How much frustration a ferromagnet on the checkerboard lattice survives, J = (−1, J₂)

Spins 1/2 sit on the infinite checkerboard lattice (a square lattice with both diagonals in every other square). Its 2D cell has two sites (A1, A2), and A2(1,0) is A2 shifted by (1,0) cells. Each cell's six bonds form two symmetry classes:
class 1, J₁ = −1: A1–A2, A1–A2(1,0), A1–A2(0,1), A1–A2(1,1) (making a connected net)
class 2, J₂ > 0: A1–A1(0,1), A2–A2(1,0) (making chains)
H = Σ J Sᵢ·Sⱼ counts each bond once, with ħ = 1. Bound J₂*, the largest J₂ at which the fully polarized state is a ground state.

Bounds are rounded outwards (lower ones down, upper ones up), and a tiny safety margin can shift even round values. Gaps and percentages come from the printed bounds.

Let p₁, p₂ average the singlet projector Π = 1/4 − S·S by class. A cell's energy exceeds the polarized state's by 4p₁ − 2J₂p₂. Three spins obey aΠ₁₂ + bΠ₂₃ ≥ Π₁₃/(1/a + 1/b) for a, b > 0, like conductances in series. The path A1–A2(1,1)–A1(0,1) spans a class-2 bond. Sharing each ferromagnetic coupling among that path's symmetry copies gives 1 to each of its two class-1 bonds. So J₂* ≥ 1/(2 × 1) = 1/2.

To test a magnon, tilt the spins by small angles proportional to u = 1, 0 on A1, A2, changing sign with each step along the second axis. A bond's Π is then proportional to (Δu)², and by class Σ(Δu)² is 4 × 1² = 4 and 4. So J₂* ≤ 4/4 = 1.

Each of these optimized states lies below the polarized one for J₂ over its entry, by interval arithmetic.
state | J₂* ≤
two magnons over 3000 nearby relative positions, with Bloch phases (180°, 180°) per cell | 0.736
three magnons over 9000 nearby relative positions, with Bloch phases (0°, 0°) per cell | 0.714
four magnons over 12000 nearby relative positions, with Bloch phases (180°, 180°) per cell | 0.692
one 16-site cluster, repeated by (2,2) (2,−2), with p₂ = 0.38 | 0.718
one 16-site cluster joined by four 4-site gates, repeated by (2,2) (2,−2), with p₂ = 0.39 | 0.699

Spread the coefficients of 4p₁ − 2J₂p₂ over a cluster to make an operator W, perhaps with added terms whose weights cancel over equivalent places. If W ≥ 0, then summing its symmetry copies shows that no state lies below the polarized one, so J₂* ≥ J₂. Here are six of 45 clusters tried with tuned weights, each the best trade-off of bound and simplicity in its size range, except V, picked as a weaker contrast:
I, a triangle: A1, A2, A1(0,−1)
II, A1 with its six neighbours: A1, A1(0,1), A1(0,−1), A2, A2(1,0), A2(0,1), A2(1,1)
III, A1 with its six neighbours and four further sites: A1, A2, A2(1,0), A1(0,−1), A2(0,1), A2(1,1), A1(0,1), A1(−1,0), A1(−1,−1), A2(−1,0), A1(−1,1)
IV, a class-1 square with its eight neighbours: A1, A2, A1(−1,0), A2(0,1), A1(0,1), A1(0,−1), A2(1,0), A2(−1,0), A1(−1,1), A1(−1,−1), A2(1,1), A2(−1,1)
V, A1 with its six neighbours and six further sites: A1, A1(0,1), A1(0,−1), A2, A2(1,0), A2(0,1), A2(1,1), A1(1,0), A1(−1,0), A1(1,1), A1(1,−1), A1(−1,1), A1(−1,−1)
VI, a class-1 square with its eight neighbours and two further sites: A1, A2, A1(−1,0), A2(0,1), A1(0,−1), A1(−1,−1), A2(1,0), A2(−1,0), A1(0,1), A1(−1,1), A2(1,1), A2(−1,1), A1(1,0), A1(−2,0)
The table has the best J₂ at which a search by Newton's method certified each, to 0.001, with the number of free weights in brackets.
cluster | sites | equal weights | tuned weights | added pair terms | added four-site terms | gap relative to 0.692 | seconds
I | 3 | 0.499 | none free | none free | not run | 28% | <0.1
II | 7 | 0.564 | 0.574 (2) | none free | none free | 17% | 0.1
III | 11 | 0.554 | 0.591 (19) | 0.593 (47) | not run | 14% | 16
IV | 12 | 0.591 | 0.598 (2) | 0.598 (4) | not run | 14% | 0.9
V | 13 | 0.499 | 0.575 (5) | 0.586 (14) | not run | 15% | 9
VI | 14 | 0.510 | 0.598 (5) | 0.601 (17) | not run | 13% | 13

At J₂ = 0.59, number the sites of IV from 1 to 12 and share out these weights evenly:
Π, class 1, total 4: 1.4 over 1–2, 1–4, 2–3, 3–4; 2 over 1–7, 1–11, 2–6, 2–10, 3–8, 3–12, 4–5, 4–9; 0.6 over 5–11, 6–7, 8–10, 9–12
Π, class 2, total −1.18: −1.18 over 1–5, 1–6, 2–7, 2–8, 3–9, 3–10, 4–11, 4–12
Interval Cholesky factorization proves W ≥ 0.0094 outside the polarized multiplet, where it vanishes, so J₂* ≥ 0.59. The table's 0.598 comes from a separate certificate at that J₂, with the weights tuned to seven decimals.

The best lower bound is the table's entry for VI with added pair terms, whose certificate isn't printed. So 0.601 ≤ J₂* ≤ 0.692. Cluster VI closes 53% of the distance from 0.5 to 0.692. The softest single magnon found would put the threshold at 1.000, which the state of four magnons proves too high by at least 0.308.